Local-energy lower bounds in the M = 0⁺ sector of charges −2, −1, +2 with masses 1, 2, 12 in a plane

Particles 1, 2 and 3 have charges −2, −1, +2 and masses 1, 2, 12, and move in a continuous plane, with 1/r potentials. With ħ = 1,
H = p₁²/2 + p₂²/4 + p₃²/24 − 4/r₁ − 2/r₂ + 2/r₁₂,
where r₁ and r₂ are measured from particle 3 and p₃ = −p₁ − p₂.
The M = 0⁺ sector has angular momentum 0 and even parity under reflection. Its continuum starts at E∞ = −29.53846153…, the 1s energy of the pair (1, 3), whose reduced mass is about 0.9231. Bound the bottom E₁ of its spectrum from below without knowing any higher level, with gaps relative to |E∞|.

Bounds and the final range are rounded outwards (lower ends down, upper ends up). Gaps come from the printed numbers.

Barta's inequality. Take φ = exp(−S), which needn't be normalizable. Writing ψ = φf gives ⟨H⟩ = ∫ |φ|² Σᵢ|∇ᵢf|²/(2mᵢ) + ⟨Hφ/φ⟩, so E₁ is at least the infimum of the local energy Hφ/φ = V + Σᵢ(ΔᵢS − |∇ᵢS|²)/(2mᵢ). The poles of the potential V cancel if S's slope in each distance is exactly that pair's reduced mass times its attraction, divided by ½ (in a plane), here (12/13) × 4/0.5, (12/7) × 2/0.5 and −(2/3) × 2/0.5. That gives S₀ = (96/13)r₁ + (48/7)r₂ − (8/3)r₁₂ and, with θᵢ the angle at particle i,
Hφ/φ = −13264/273 + (256/13) cos θ₁ + (64/7) cos θ₂ − (384/91) cos θ₃.
This is least on a straight line, since a stationary triangle would need all three cosines' coefficients to share a strict sign. With particle 1, 2 or 3 in the middle it is −17296/273, −1648/39 or −4240/273, so E₁ ≥ −17296/273. Dropping the repulsion and p₃² gives −48, which is better. From above, 126 Hylleraas terms give E₁ ≤ −30.094.

Cubic corrections. Take S = S₀ + P/(ℓ² + r₁² + r₂²) with ℓ = 0.2, where the cubic P leaves those slopes unchanged wherever two particles meet. Hφ/φ is concave in P, so the best P solves a convex problem. Its terms were dropped one at a time, always the one least missed on a sample of triangles. The table admits them in the reverse order, and gives the best bound so far:
term added | E₁ ≥ | gap/|E∞|
r₂(r₁² − r₁₂²) | −17296/273 | 1.1
r₁₂² | −53 | 0.78
r₁³ | −45.8 | 0.53
r₁(r₂² − r₁₂²) | −45.5 | 0.52
r₂³ | −45 | 0.50
r₁₂³ | −44.7 | 0.49
[r₁r₂(r₁ + r₂ − r₁₂) + r₁₂(r₁² + r₂²)/2] | −42.1 | 0.41
r₁² | −41.2 | 0.38
r₂² | −40.9 | 0.37
r₁₂(r₁² − r₂²) | −40.9 | 0.37
With all the terms, ℓ = 0.03 gives −44.5, ℓ = 0.07 gives −42.7 and ℓ = 0.6 gives −43.3.

Certificates. Clearing denominators turns Hφ/φ − E into a polynomial of degree 11, and its Bernstein coefficients are checked to be nonnegative on boxes of size and shape that cover all triangles, however large. With P's coefficients rounded, which can cost a little,
P = 0.14r₁₂² − 1.9r₂(r₁² − r₁₂²) proves E₁ ≥ −53.3;
P = 0.29r₁₂² − 1.4r₁³ − r₂(r₁² − r₁₂²) proves E₁ ≥ −46.5;
P = 0.18r₁² + 0.25r₁₂² − 3r₁³ − 2.1r₂³ − 1.4r₁₂³ − 2.2r₁(r₂² − r₁₂²) − 2.7r₂(r₁² − r₁₂²) + 2.5[r₁r₂(r₁ + r₂ − r₁₂) + r₁₂(r₁² + r₂²)/2] proves E₁ ≥ −41.4. On a few triangles, the local energy of S₀ compares as follows with that for the last P, whose three parts use the unrounded slopes:
r₁, r₂, r₁₂ | Hφ/φ for S₀ | S's three slopes | V | terms linear in S | quadratic term | Hφ/φ
0.07, 0.14, 0.07 | −63 | 7.16, 5.54, −1.19 | −43 | 59 | −46 | −30
0.07, 0.14, 0.14 | −37 | 7.18, 5.77, −0.453 | −57 | 62 | −37 | −32
0.07, 0.35, 0.28 | −63 | 7.22, 4.40, 0.465 | −56 | 60 | −34 | −30
0.14, 0.07, 0.07 | −42 | 5.88, 6.49, −1.27 | −29 | 37 | −32 | −24
0.14, 0.21, 0.28 | −26 | 6.44, 5.42, 0.292 | −31 | 23 | −32 | −40
0.21, 0.28, 0.35 | −29 | 5.76, 5.15, 0.529 | −20 | 13 | −29 | −36
0.28, 0.35, 0.07 | −63 | 6.09, 5.48, −1.67 | 8.57 | 3.77 | −39.39 | −27.05
0.35, 0.14, 0.28 | −36 | 4.11, 6.72, 0.127 | −19 | 19 | −24 | −24

What holds the cubic bound down at ℓ = 0.2. The dual optimum (uncertified) is a distribution over the triangles where Hφ/φ is least. Each row merges nearby triangles and shows the heaviest:
weight | r₁, r₂, r₁₂
45% | 0.133, 0.206, 0.306
17% | 0.0637, 0.0637, ≈ 0 (flat)
15% | infinitely large, as 1.00 : 1.00 : ≈ 0 (flat)
11% | infinitely large, as ≈ 0 : 1.00 : 1.00 (flat)
7% | 0.156, ≈ 0, 0.156 (flat)
5% | ≈ 0, 0.209, 0.209 (flat)
< 1% | all others

Higher degrees. Take S = S₀ + P/(ℓ² + r₁² + r₂²)ⁿ, with P of degree 2n + 1 and ℓ from a coarse scan:
n | coefficients | ℓ | E₁ ≥ | gap/|E∞| | seconds
1 | 10 | 0.2 | −40.9 | 0.37 | 0.7
2 | 40 | 0.2 | −31.94 | 0.062 | 3
3 | 98 | 0.2 | −30.512 | 0.014 | 20
So −30.512 ≤ E₁ ≤ −30.094. The binding energy lies between 0.555 and 0.974.